A screened interlayer exciton

For layers 0.25 apart with screening length r₀ = 3, the attraction is modelled as v = ∫₀^∞ e^(−t) dt/√(r² + 0.0625 + 9t²). In excitonic units the relative motion in the continuum plane has H = −½∇² + V, with V = −v. Enclose E, the second level with angular momentum m = 0.

Bounds are rounded outwards (lower ones down, upper ones up), and coefficients so as to lower each tangent and raise the parabola. Gaps and percentages come from the printed numbers.

Near 0, v ≈ 0.8926, and far out v ≈ 1/r − 9.03125/r³. Since V ≥ −1/r, the Coulomb level with one node, n = 3/2, gives E ≥ −1²/(2·1.5²) = −2/9. V is convex in 1/r, so it lies above its tangent at r = 3.7, −0.054 − 0.5972/r. Hence E ≥ −0.054 − 0.5972²/(2·1.5²) ≥ −0.1333. V is concave in r², so it lies below the parabola −0.1365 + 0.0004258r² that touches at r = 10. Its frequency is ω = √0.0008516, so E ≤ −0.1365 + 3ω ≤ −0.0489.

Some values, each from the unrounded v:
r | r·v | V | tangent | parabola
0.2 | 0.163 | −0.817 | −3.04 | −0.136
0.8 | 0.432 | −0.541 | −0.801 | −0.136
2 | 0.659 | −0.329 | −0.353 | −0.135
4 | 0.812 | −0.203 | −0.203 | −0.130
6 | 0.881 | −0.147 | −0.154 | −0.121
8 | 0.918 | −0.115 | −0.129 | −0.109
10 | 0.940 | −0.0940 | −0.114 | −0.0939
20 | 0.981 | −0.0490 | −0.0839 | 0.0338
40 | 0.995 | −0.0249 | −0.0689 | 0.545

Temple's E ≥ ⟨H⟩ − variance/(ρ − ⟨H⟩) needs a floor ρ under all but two levels of m = 0. The tangent at r = 7.8, with n = 5/2, gives −0.0148 − 0.7994²/(2·2.5²) ≥ −0.066. That is used as ρ.

Lehmann's and Ritz's bounds from (1 + αr)exp(−αr), with a geometric sequence of α chosen afresh in each row. The moments (uncertified) are Ritz's, and the variance is that of the mixture with the highest Temple bound. Gaps are relative to the binding at the best upper bound.
functions | first α | ratio | ⟨r⟩ | ⟨v⟩ | variance | lower | upper | gap/binding | seconds, given the α
2 | 0.39 | 1.3 | 7.51 | 0.151 | 1.1e-5 | −0.09285 | −0.09242 | 0.0047 | 0.08
3 | 0.24 | 1.5 | 7.61 | 0.150 | 8.7e-6 | −0.09276 | −0.09243 | 0.0036 | 0.04
4 | 0.4 | 1.3 | 7.60 | 0.149 | 1.2e-6 | −0.092504 | −0.092456 | 5.2e-4 | 0.04
6 | 0.4 | 1.2 | 7.61 | 0.149 | 9.0e-7 | −0.092492 | −0.092457 | 3.8e-4 | 0.04
9 | 0.4 | 1.3 | 7.61 | 0.149 | 6.5e-8 | −0.0924598 | −0.0924572 | 2.8e-5 | 0.08
13 | 0.3 | 1.3 | 7.61 | 0.149 | 3.7e-10 | −0.092457314 | −0.092457299 | 1.6e-7 | 0.08

So −0.092457314 ≤ E ≤ −0.092457299. Half of the variance comes from r < 1.1 with two functions, and from r < 0.10 with 13. Relative to the binding energy, the earlier lower bounds fall short of the best upper one by 140% (Coulomb) and 44% (tangent).

Varying r₀:
r₀ | tangent | parabola | lower | upper
1.05 | −0.1834 | −0.0541 | −0.126135 | −0.126130
2.1 | −0.1517 | −0.0514 | −0.104402 | −0.104397
3 | −0.1333 | −0.0489 | −0.092458 | −0.092457
4.2 | −0.1158 | −0.0459 | −0.081218 | −0.081217
8.4 | −0.0824 | −0.0379 | −0.059512 | −0.059509